Which operators carry a lower bound: 4 electrons in 4 orbitals of borirene with its C2–C3 bond stretched to 2.20 Å

Borirene (C₂H₃B, SMILES B1C=C1, with its heavy atoms numbered from the left), with its C2–C3 bond stretched from 1.35 to 2.20 Å. Bond lengths in Å: B–C2, B–C3 1.48. We keep 4 electrons in 4 localized RHF/cc-pVDZ orbitals, and freeze the other 16. Filled in the mean field: 1 = σ(B–C2–C3), 2 = π(B–C2–C3). Empty: 3 = σ*(C2–C3), 4 = π*(B–C2).

Let a_p and b_p remove an up and a down electron from orbital p, and E_pq = a_p†a_q + b_p†b_q. Then H = Σ h_pq E_pq + ½ Σ (pq|rs) (E_pq E_rs − δ_qr E_ps) is defined by these rounded integrals, with h_pq = h_qp and (pq|rs) = (qp|rs) = (rs|pq). Any others are set to zero. That can drop small repulsion integrals. With that and the rounding, this H is only a model of the active space. Energies are in millihartree.
h11 = −1956, h22 = −1473, h33 = −1360, h44 = −1224, h24 = 18
(11|11) = 530, (11|22) = 394, (11|33) = 450, (11|44) = 391, (22|22) = 363, (22|33) = 359, (22|44) = 366, (33|33) = 468, (33|44) = 378, (44|44) = 468
(12|12) = 34, (13|13) = 127, (14|14) = 13, (23|23) = 11, (24|24) = 94, (34|34) = 13
(11|24) = −7, (33|24) = −36, (44|13) = 81, (44|24) = −73
(12|14) = 4, (12|34) = −12, (13|24) = −70, (14|23) = −8, (14|34) = 7, (23|34) = −5

E₀ is the lowest energy of this finite-basis H for N↑ = 2 up and N↓ = 2 down electrons. Write u_p = a_p†a_p and d_p = b_p†b_p for the occupations. ⟨H⟩ is linear in the moments, the expectation values of normal-ordered products, which make up the reduced density matrices (RDMs). As H is real, we can take the state to be real, so that a product and its adjoint have the same moment. We also average every state over exchanging up and down, so that ⟨d1⟩ = ⟨u1⟩ and so on. Minimizing ⟨H⟩ over all values of the moments that meet a chosen set of necessary conditions is a semidefinite program, and gives a lower bound (the variational 2-RDM method, or bootstrap).

The N-representability conditions that we impose are:
- Sum rules: ⟨(N↑ − 2)X⟩ = ⟨(N↓ − 2)X⟩ = 0, where X is 1, a_p†a_q or b_p†b_q.
- The square O†O has ⟨O†O⟩ ≥ 0 for every real combination O of the operators in a chosen basis, so that their moment matrix ⟨A†B⟩ is positive semidefinite. It has a block for each way of changing N↑ and N↓, up to exchanging them: a†a (with b†b and 1), a†b, aa, ba, a†a†, a†b†, a and a†. Complete blocks give the P (pair), Q (hole pair) and G (particle–hole) conditions.

For a cubic operator O, the three-body terms cancel in the anticommutator {O†, O} = O†O + OO†, which we take as its square. So ⟨{O†, O}⟩ ≥ 0 is one more condition on the same moments (Erdahl). Cubic operators in the basis get blocks of their own, with entries ⟨{A†, B}⟩. The blocks are a†aa (with b†ba) and b†aa, which if complete give the T2 condition, and aaa and baa, which give T1.

This H is small enough to diagonalize, so we do that first. To make a trial state, we take the main kets of the exact lowest state, and optimize and round their amplitudes. This trial state, which we don't normalize, gives an upper bound. In its kets, pq creates the singlet pair a_p†b_q† + a_q†b_p†, and pp creates a_p†b_p†.
ψ = 500|11 22⟩ − 70|11 44⟩ − 53|22 33⟩ + 24|13 24⟩ − 22|11 24⟩ + 11|33 44⟩ − 10|11 33⟩ + 9|13 44⟩ − 8|12 34⟩ − 4|22 44⟩ − 3|13 22⟩
Its energy is U ≈ −4499.163, and its correlation energy, counted from its first ket, is 42. The orbitals hold 1.96, 1.94, 0.04 and 0.06 electrons. By the gap we mean U minus the lower bound, and by a gain or loss a rise or fall of the lower bound.

With every linear and quadratic operator in the basis the gap is 1.477, and we keep those throughout. We start with all 140 cubic operators as well. The bound is then −4499.334, and the gap is 0.171. The question is which of our operators the bound needs, if we let the gap grow to a limit of about 0.83. Choices are made before rounding, and ties or very near ties are broken arbitrarily. Gains, losses and computed bounds follow from the rounded gaps, so a very small gain or loss shows as zero. Moments, matrix entries, weights and other diagnostics are each rounded from unrounded values, so they can disagree in the last digits, or show as zero when small. Numbers are computed in floating point unless they are called proved. Proved bounds are rounded outwards, and the windows between them come from the printed numbers, as do percentages. By the minimizer we mean the optimal moments, taken near their analytic centre if they aren't unique.

block | operators | gap without it | gap with no other cubic block
a†aa | 88 | 0.717 | 0.174
b†aa | 24 | 0.171 | 0.717
aaa | 4 | 0.171 | 1.477
baa | 24 | 0.171 | 0.717

To make the search smaller, we first try removing each whole block, largest first, and do so unless the total loss would be too great. That removes blocks b†aa, aaa and baa, which leaves a gap of 0.174. We then try removing each operator in turn, and drop a1†a3a2, a1†a4a2, a2†a3a1, u3a2, a3†a4a2, u4a3, b1†b3a1, b1†b2a4, b2†b1a2, b3†b4a2, b3†b1a3, b3†b4a3, b3†b1a4, b3†b2a4, b4†b3a2, b4†b1a3, b4†b1a4 and b4†b3a4, which add little. That leaves a gap of 0.179. From here we remove one operator at a time. Removing an operator is like adding an infinite ε to its diagonal entry in the moment matrix. As ε grows, the bound falls at the rate Z, the operator's diagonal entry in the certificate's Gram matrix. But Z shrinks as other operators take over, at first over the range r = −Z/(dZ/dε). So Zr is a rough guide to the loss. It is usually too low, and far too low if the others can't take over fully. One extra solve gives Z and r for every operator, from the interior-point solver's Hessian on the central path at a barrier weight of gap/200. The first time, we try every removal by solving again. After that we try the four with the least Zr, five at random, and those that lost least when last tried. We take the one that loses least, and the tables show it with a random sample of the others that we tried.

Next we remove these, with the gap after each: b1†b4a2 → 0.179; a4†a3a1 → 0.180; b1†b2a3 → 0.181; u1a4 → 0.183; b2†b4a1 → 0.184.

With 65 operators left, the gap is 0.184. We try 10 removals, and show 7.
operator | Z | r | Zr | loss
a2†a4a1 | 4.5 | 0.00064 | 0.003 | 0.004
b1†b2a1 | 20 | 0.00028 | 0.006 | 0.028
b1†b4a1 | 7.2 | 0.00033 | 0.002 | 0.003
b2†b3a2 | 3.5 | 0.00038 | 0.001 | 0.005
b2†b3a3 | 0.013 | 0.15 | 0.002 | 0.003
b2†b1a4 | 1.3 | 0.0019 | 0.002 | 0.003
b3†b2a1 | 0.090 | 0.23 | 0.021 | 0.030
We remove b2†b1a4, which takes two electrons from σ(B–C2–C3) and π*(B–C2) and puts one into π(B–C2–C3).

Next we remove these, with the gap after each: d1a3 → 0.188; a2†a4a1 → 0.189.

With 62 operators left, the gap is 0.189. We try 11 removals, and show 7.
operator | Z | r | Zr | loss
b1†b4a1 | 9.2 | 0.00026 | 0.002 | 0.003
b2†b4a2 | 15 | 0.00034 | 0.005 | 0.010
b2†b1a3 | 63 | 0.00040 | 0.025 | 0.030
b2†b3a3 | 0.016 | 0.14 | 0.002 | 0.003
d2a4 | 8.4 | 0.00040 | 0.003 | 0.006
b3†b2a3 | 15 | 0.00050 | 0.008 | 0.014
b4†b2a2 | 3.1 | 0.011 | 0.034 | 0.030
We remove b1†b4a1, which takes two electrons from σ(B–C2–C3) and π*(B–C2) and puts one into σ(B–C2–C3).

With 61 operators left, the gap is 0.192. We try 10 removals, and show 7.
operator | Z | r | Zr | loss
u1a2 | 46 | 0.00040 | 0.018 | 0.033
u3a4 | 7.5 | 0.00052 | 0.004 | 0.003
b2†b3a2 | 1.1 | 0.0021 | 0.002 | 0.008
b2†b3a3 | 0.015 | 0.14 | 0.002 | 0.002
d3a2 | 3.8 | 0.00074 | 0.003 | 0.004
b4†b3a1 | 12 | 0.00026 | 0.003 | 0.012
b4†b3a3 | 24 | 0.0012 | 0.029 | 0.033
We remove b2†b3a3, which takes two electrons from σ*(C2–C3) and puts one into π(B–C2–C3). That makes u2a4 matter more: its loss rises from 0.029 to 0.040.

With 60 operators left, the gap is 0.194. We try 13 removals, and show 5.
operator | Z | r | Zr | loss
a3†a4a1 | 20 | 0.00092 | 0.018 | 0.038
u3a4 | 6.6 | 0.00046 | 0.003 | 0.003
b2†b1a3 | 51 | 0.00048 | 0.024 | 0.034
b4†b2a1 | 0.21 | 0.092 | 0.019 | 0.034
b4†b3a1 | 13 | 0.00027 | 0.004 | 0.015
We remove u3a4, which takes two electrons from σ*(C2–C3) and π*(B–C2) and puts one into σ*(C2–C3). That makes u1a2 matter more: its loss rises from 0.041 to 0.059.

With 59 operators left, the gap is 0.197. We try 12 removals, and show 6.
operator | Z | r | Zr | loss
a1†a4a3 | 1.0 | 0.11 | 0.11 | 0.116
b1†b2a2 | 2.1 | 0.0059 | 0.012 | 0.029
d2a4 | 3.6 | 0.00094 | 0.003 | 0.007
b3†b1a1 | 0.50 | 0.057 | 0.029 | 0.061
d3a2 | 2.1 | 0.0010 | 0.002 | 0.004
b4†b3a1 | 16 | 0.00031 | 0.005 | 0.019
We remove d3a2, which takes two electrons from π(B–C2–C3) and σ*(C2–C3) and puts one into σ*(C2–C3). That makes u1a2 matter more: its loss rises from 0.059 to 0.095.

Next we remove these, with the gap after each: d2a4 → 0.206; b1†b3a2 → 0.213.

With 56 operators left, the gap is 0.213. We try 19 removals, and show 8.
operator | Z | r | Zr | loss
u2a3 | 3.4 | 0.0063 | 0.021 | 0.047
u2a4 | 36 | 0.0018 | 0.065 | 0.088
a4†a2a1 | 0.080 | 0.14 | 0.011 | 0.025
d1a1 | 90 | 0.0022 | 0.20 | 0.223
d2a3 | 29 | 0.00065 | 0.019 | 0.065
b3†b2a2 | 0.021 | 0.25 | 0.005 | 0.010
b3†b4a4 | 1.3 | 0.0067 | 0.009 | 0.018
b4†b1a2 | 0.036 | 0.43 | 0.015 | 0.032
We remove b3†b2a2, which takes two electrons from π(B–C2–C3) and puts one into σ*(C2–C3).

Next we remove these, with the gap after each: b3†b4a4 → 0.232; b3†b2a3 → 0.246; a4†a2a1 → 0.262; b1†b2a2 → 0.274; u1a3 → 0.289; b1†b4a3 → 0.309; d4a2 → 0.325; b4†b2a4 → 0.346.

With 47 operators left, the gap is 0.346. We try 8 removals, and show 5.
operator | Z | r | Zr | loss
a1†a4a3 | 0.58 | 0.25 | 0.15 | 0.124
d2a1 | 96 | 0.0016 | 0.15 | 0.161
b4†b1a1 | 0.056 | 0.26 | 0.015 | 0.030
b4†b3a1 | 26 | 0.00087 | 0.023 | 0.028
b4†b1a2 | 0.024 | 0.42 | 0.010 | 0.018
We remove b4†b1a2, which takes two electrons from σ(B–C2–C3) and π(B–C2–C3) and puts one into π*(B–C2).

Next we remove b4†b1a1, which leaves a gap of 0.393.

With 45 operators left, the gap is 0.393. We try 11 removals, and show 6.
operator | Z | r | Zr | loss
b1†b2a1 | 40 | 0.00082 | 0.033 | 0.060
b1†b3a4 | 0.74 | 0.15 | 0.11 | 0.115
b2†b3a2 | 3.7 | 0.0043 | 0.016 | 0.025
b3†b1a1 | 0.10 | 0.26 | 0.026 | 0.052
b3†b2a1 | 0.078 | 0.35 | 0.027 | 0.054
b4†b3a1 | 36 | 0.0012 | 0.043 | 0.055
We remove b2†b3a2, which takes two electrons from π(B–C2–C3) and σ*(C2–C3) and puts one into π(B–C2–C3).

Next we remove these, with the gap after each: b2†b4a2 → 0.451; d2a2 → 0.481.

With 42 operators left, the gap is 0.481. We try 10 removals, and show 7.
operator | Z | r | Zr | loss
u3a1 | 347 | 0.00039 | 0.14 | 0.185
d1a4 | 12 | 0.0015 | 0.018 | 0.036
b3†b1a1 | 0.073 | 0.26 | 0.019 | 0.039
b3†b1a2 | 0.078 | 0.21 | 0.016 | 0.028
d3a4 | 11 | 0.0016 | 0.018 | 0.035
b4†b3a3 | 46 | 0.0049 | 0.23 | 0.110
d4a3 | 17 | 0.010 | 0.17 | 0.228
We remove b3†b1a2, which takes two electrons from σ(B–C2–C3) and π(B–C2–C3) and puts one into σ*(C2–C3).

Next we remove d1a4, which leaves a gap of 0.526.

With 40 operators left, the gap is 0.526. We try 10 removals, and show 5.
operator | Z | r | Zr | loss
d1a2 | 4.8 | 0.0036 | 0.017 | 0.041
b1†b3a4 | 0.83 | 0.19 | 0.16 | 0.151
d2a3 | 2.3 | 0.0088 | 0.020 | 0.025
d3a4 | 2.6 | 0.010 | 0.026 | 0.051
d4a4 | 22 | 0.0048 | 0.11 | 0.139
We remove d2a3, which takes two electrons from π(B–C2–C3) and σ*(C2–C3) and puts one into π(B–C2–C3). That makes a4†a3a2 matter more: its loss rises from 0.081 to 0.135.

Next we remove these, with the gap after each: d3a1 → 0.553; d4a1 → 0.567.

With 37 operators left, the gap is 0.567. We try 9 removals, and show 8.
operator | Z | r | Zr | loss
u2a4 | 0.49 | 0.50 | 0.25 | 0.208
d1a2 | 5.6 | 0.0033 | 0.018 | 0.045
b1†b4a4 | 0.027 | 1.0 | 0.027 | 0.049
b2†b1a1 | 8.8 | 0.0063 | 0.055 | 0.082
b2†b4a3 | 3.5 | 0.11 | 0.39 | 0.266
b3†b1a1 | 0.076 | 0.27 | 0.021 | 0.037
d3a4 | 2.4 | 0.012 | 0.029 | 0.052
b4†b3a3 | 52 | 0.0076 | 0.40 | 0.194
We remove b3†b1a1, which takes two electrons from σ(B–C2–C3) and puts one into σ*(C2–C3).

With 36 operators left, the gap is 0.604. We try 12 removals, and show 8.
operator | Z | r | Zr | loss
a1†a4a3 | 0.60 | 0.33 | 0.20 | 0.211
a3†a2a1 | 0.059 | 0.49 | 0.029 | 0.061
d1a2 | 5.2 | 0.0031 | 0.016 | 0.037
b2†b3a1 | 107 | 0.0015 | 0.16 | 0.128
d3a4 | 3.1 | 0.013 | 0.040 | 0.074
b4†b2a1 | 0.12 | 0.34 | 0.041 | 0.083
b4†b3a3 | 54 | 0.0076 | 0.41 | 0.202
d4a4 | 19 | 0.0056 | 0.11 | 0.170
We remove d1a2, which takes two electrons from σ(B–C2–C3) and π(B–C2–C3) and puts one into σ(B–C2–C3).

Next we remove a3†a4a1, which leaves a gap of 0.686.

With 34 operators left, the gap is 0.686. We try 7 removals, and show 6.
operator | Z | r | Zr | loss
u1a2 | 0.15 | 0.45 | 0.068 | 0.137
b1†b4a4 | 0.028 | 1.1 | 0.031 | 0.052
b2†b1a3 | 56 | 0.0015 | 0.084 | 0.067
d3a4 | 2.6 | 0.013 | 0.034 | 0.057
b4†b2a1 | 0.10 | 0.34 | 0.034 | 0.066
b4†b3a1 | 16 | 0.0020 | 0.032 | 0.087
We remove b1†b4a4, which takes two electrons from π*(B–C2) and puts one into σ(B–C2–C3).

With 33 operators left, the gap is 0.738. We try 12 removals, and show 5.
operator | Z | r | Zr | loss
b1†b2a1 | 73 | 0.0017 | 0.12 | 0.089
b1†b3a3 | 6.1 | 0.029 | 0.18 | 0.170
d2a1 | 14 | 0.0030 | 0.042 | 0.064
b4†b2a1 | 0.091 | 0.34 | 0.031 | 0.061
d4a3 | 8.6 | 0.0075 | 0.065 | 0.114
We remove b4†b2a1, which takes two electrons from σ(B–C2–C3) and π(B–C2–C3) and puts one into π*(B–C2).

With 32 operators left, the gap is 0.799. We try 9 removals, and show 6.
operator | Z | r | Zr | loss
u2a3 | 0.25 | 0.33 | 0.083 | 0.116
a2†a4a3 | 1.4 | 0.075 | 0.11 | 0.116
d1a1 | 58 | 0.0033 | 0.19 | 0.116
d2a1 | 4.5 | 0.0033 | 0.015 | 0.022
d3a4 | 3.3 | 0.013 | 0.043 | 0.084
d4a3 | 4.6 | 0.0078 | 0.036 | 0.065
We remove d2a1, which takes two electrons from σ(B–C2–C3) and π(B–C2–C3) and puts one into π(B–C2–C3).

Every removal that we try now would take the gap past our limit, so we stop. A check of all the removals shows that the cheapest, of b2†b3a4, would raise it to 0.859. We end with these 31 cubic operators, for which the bound is −4499.984 and the gap is 0.821:
Block a†aa: u1a2, a1†a4a3, u2a1, u2a3, u2a4, a2†a4a3, a3†a2a1, u3a1, u4a1, a4†a3a2, u4a2, d1a1, b1†b2a1, b1†b3a3, b1†b3a4, b2†b1a1, b2†b3a1, b2†b1a3, b2†b4a3, b2†b3a4, b2†b4a4, b3†b2a1, b3†b4a1, d3a3, d3a4, b4†b3a1, b4†b2a2, b4†b2a3, b4†b3a3, d4a3, d4a4

Losses don't add. Two operators that can stand in for each other lose more together than the sum, and two that need each other lose less. We try a random 40 of the 465 pairs that share an orbital or a block. These are the three that lose most relative to the sum, the two that lose least, and three more at random:
A | B | without A | without B | without both
a1†a4a3 | d4a3 | 0.225 | 0.086 | 0.303
u2a1 | u4a1 | 0.094 | 0.094 | 0.094
u2a3 | b2†b4a4 | 0.094 | 0.254 | 0.323
u3a1 | d3a4 | 0.056 | 0.076 | 0.169
a4†a3a2 | b1†b3a3 | 0.094 | 0.094 | 0.094
u4a2 | b4†b2a3 | 0.248 | 0.094 | 0.321
b2†b1a1 | b4†b3a1 | 0.126 | 0.078 | 0.340
d3a4 | b4†b2a3 | 0.076 | 0.094 | 0.202

The dual solution is a certificate: it writes ⟨H⟩ as the bound plus nonnegative terms, such as weighted squares. A term's slack is its value in ψ, so the slacks add up to the gap and show where the bound, or ψ, falls short. In a tight certificate, an operator's square can therefore have a large weight only if the operator nearly annihilates ψ. A certificate's split into squares isn't unique, so squares that we quote in different places can come from different splits.

The sum-of-squares certificate for the conditions that we chose, rounded to rational numbers and verified in exact arithmetic, proves E₀ ≥ −4499.984. These are some of its main squares:
weight | operator | slack
173 | a1†a3 + 0.64 b1†b3 − 0.54 a2†a4 − 0.48 b2†b4 + … | 0.28
147 | a1†b3 + 0.21 a1†b1 − 0.11 a3†b1 + 0.09 a2†b4 + … | 0.02
103 | b1†b3 − 0.4 b2†b4 + 0.25 u4 − 0.22 a2†a4 + … | 0.07
215 | u4a2 + 0.69 b1†b2a1 − 0.46 b2†b3a1 + 0.45 b4†b3a3 + … | 0.08
137 | u4a1 + 0.74 u3a1 − 0.69 d1a1 + 0.66 u2a1 + … | 0.15
97 | b2†b3a1 − 0.36 b4†b3a3 + 0.3 b2†b1a1 − 0.23 b4†b3a1 + … | 0.02
Since b1†b3 puts an electron into the nearly full σ(B–C2–C3), it nearly annihilates ψ, and its square averages to only 0.018 there.
To see why u2a1 and d1a1 go together, note that u2a1|11 22⟩ = d1a1|11 22⟩. So this ket of ψ is annihilated by u2a1 − d1a1. Its square averages to 0.036 in ψ, against 1.0 for u2a1 alone.
Since b2†b3a1 takes an electron from the nearly empty σ*(C2–C3), and its adjoint puts an electron into the nearly full σ(B–C2–C3), both nearly annihilate ψ, and its square averages to only 0.0052 there.

With the trial state, we have proved −4499.984 ≤ E₀ ≤ −4499.162, a window of 0.822, or 2.0% of ψ's correlation energy. Our earlier diagonalization gave E₀ ≈ −4499.187, so the lower bound is off by 0.797 and the upper by 0.025.